An acceptor in a spherical valence band under uniaxial strain

The Luttinger parameters are γ₁ = 1 and γ₂ = γ₃ = 0.3. With spin-3/2 matrices J, in effective atomic units, H = 0.875p² − 0.3(p·J)² + 0.25J_z² − 1/r. Enclose E, the lowest level with F_z = L_z + J_z = 3/2 and odd parity, in the 3D continuum.

Bounds are rounded outwards (lower ones down, upper ones up). Gaps and percentages come from the printed numbers.

The bands' inverse masses are 0.4 and 1.6. At p = 0 the states J_z = 3/2, 1/2, −1/2, −3/2 have energies 0.5625, 0.0625, 0.0625 and 0.5625, so the lowest edge is E₀ = 0.0625. The kinetic energy is ½p·Gp for a 12×12 matrix G, whose symmetric choice has eigenvalues −0.2 (×4), 1.3 (×6) and 2.5 (×2). The momenta commute, so 0.6iε_abc J_c can be added to G_ab for free, which makes them 0.4 (×10) and 4 (×2).

The kinetic energy is at least 0.2p², and the sector's lowest Coulomb level has n = 2, so E ≥ −1/(2·0.4·2²) + 0.0625 ≥ −0.2500. From above, the trial function r e^(−λr) with nℓ, m, spin = 2p, 1, 1/2 has ⟨H⟩ = 0.44λ² − 0.5λ + 0.0625, and λ = 0.57 gives E ≤ −0.0795.

To prove E ≥ ε, show that H − ε has no negative eigenvalue. For a share t of the kinetic energy, write H − ε = [t(p² + λ²)/2 − 1/r] + W. The bracket is diagonal in the Sturmians, which are Coulomb functions with the common exponent λ and ⟨1/r⟩ = 1. Its entries are tλn − 1, with n = radial nodes + ℓ + 1, so only the first few are negative. W is a sum of squares ‖Xψ‖². Projecting each Xψ on a few Sturmians can only lower it, and leaves a finite matrix (Bazley–Fox).

Now every square is projected on n ≤ N + 1 and ℓ ≤ max ℓ + 1. The upper bound is Rayleigh–Ritz's on n ≤ N, with its own λ, and both are checked in interval arithmetic.
N | max ℓ | functions | λ | t | lower | upper | gap/binding | seconds, given λ
2 | 1 | 2 | 1.1 | 0.37 | −0.165 | −0.084 | 0.44 | 0.06
3 | 2 | 4 | 1 | 0.38 | −0.1322 | −0.090 | 0.23 | 0.05
4 | 3 | 10 | 1 | 0.37 | −0.1254 | −0.1191 | 0.034 | 0.04
6 | 5 | 26 | 1 | 0.37 | −0.12357 | −0.12296 | 0.0033 | 0.04
8 | 6 | 46 | 1 | 0.37 | −0.123363 | −0.123228 | 7.3e-4 | 0.05
11 | 7 | 92 | 1 | 0.37 | −0.123304 | −0.1232787 | 1.4e-4 | 0.07
15 | 8 | 148 | 1 | 0.37 | −0.1232895 | −0.12328387 | 3.0e-5 | 0.1
21 | 9 | 280 | 1 | 0.37 | −0.1232857 | −0.12328456 | 6.1e-6 | 0.2
29 | 11 | 496 | 1 | 0.37 | −0.12328484 | −0.12328460 | 1.3e-6 | 0.5
34 | 13 | 690 | 1 | 0.37 | −0.12328472 | −0.12328460 | 6.5e-7 | 1
The binding energy obeys 0.18578460 ≤ E₀ − E ≤ 0.18578472, and relative gaps use its lower end. The earlier lower bound falls short of the best upper one by 68% (heaviest mass).

At N = 15 and ε = −0.1232895, W = ½p·(G − 0.37)p + diag(0.5007895, 0.0007895, 0.0007895, 0.5007895).

Keeping only the lowest angular momenta, at N = 15 and the same λ, with t searched afresh:
max ℓ | its weight in ψ at N = 34 (uncertified) | lower | upper
1 | 0.9436 | −0.165 | −0.090
3 | 0.0558 | −0.12363 | −0.12298
5 | 5.6e-4 | −0.1232922 | −0.1232808

The best Ritz function's moments (uncertified), with the first trial's in brackets, are ⟨1/r⟩ ≈ 0.429 (0.285), ⟨r⟩ ≈ 3.05 (4.39), ⟨p²⟩ ≈ 0.808 (0.325), ⟨J_z⟩ ≈ 0.474 (0.500) and ⟨J_z²⟩ ≈ 0.365 (0.250).

Other levels, bounded the same way:
sector | level | lower | upper | level − E ≥ | ≤
F_z = 3/2, even | 1 | −0.28251 | −0.28228 | −0.15923 | −0.15899
F_z = 1/2, even | 1 | −0.63911 | −0.63901 | −0.51583 | −0.51572
F_z = 1/2, odd | 1 | −0.13138 | −0.13137 | −0.00810 | −0.00808

Varying the coefficient of J_z²:
coefficient of J_z² | E₀ | binding at least | at most
0 | 0 | 0.29001 | 0.29002
0.125 | 0.03125 | 0.20870 | 0.20871
0.25 | 0.0625 | 0.18578 | 0.18579
0.5 | 0.125 | 0.16933 | 0.16934
1 | 0.25 | 0.15937 | 0.15938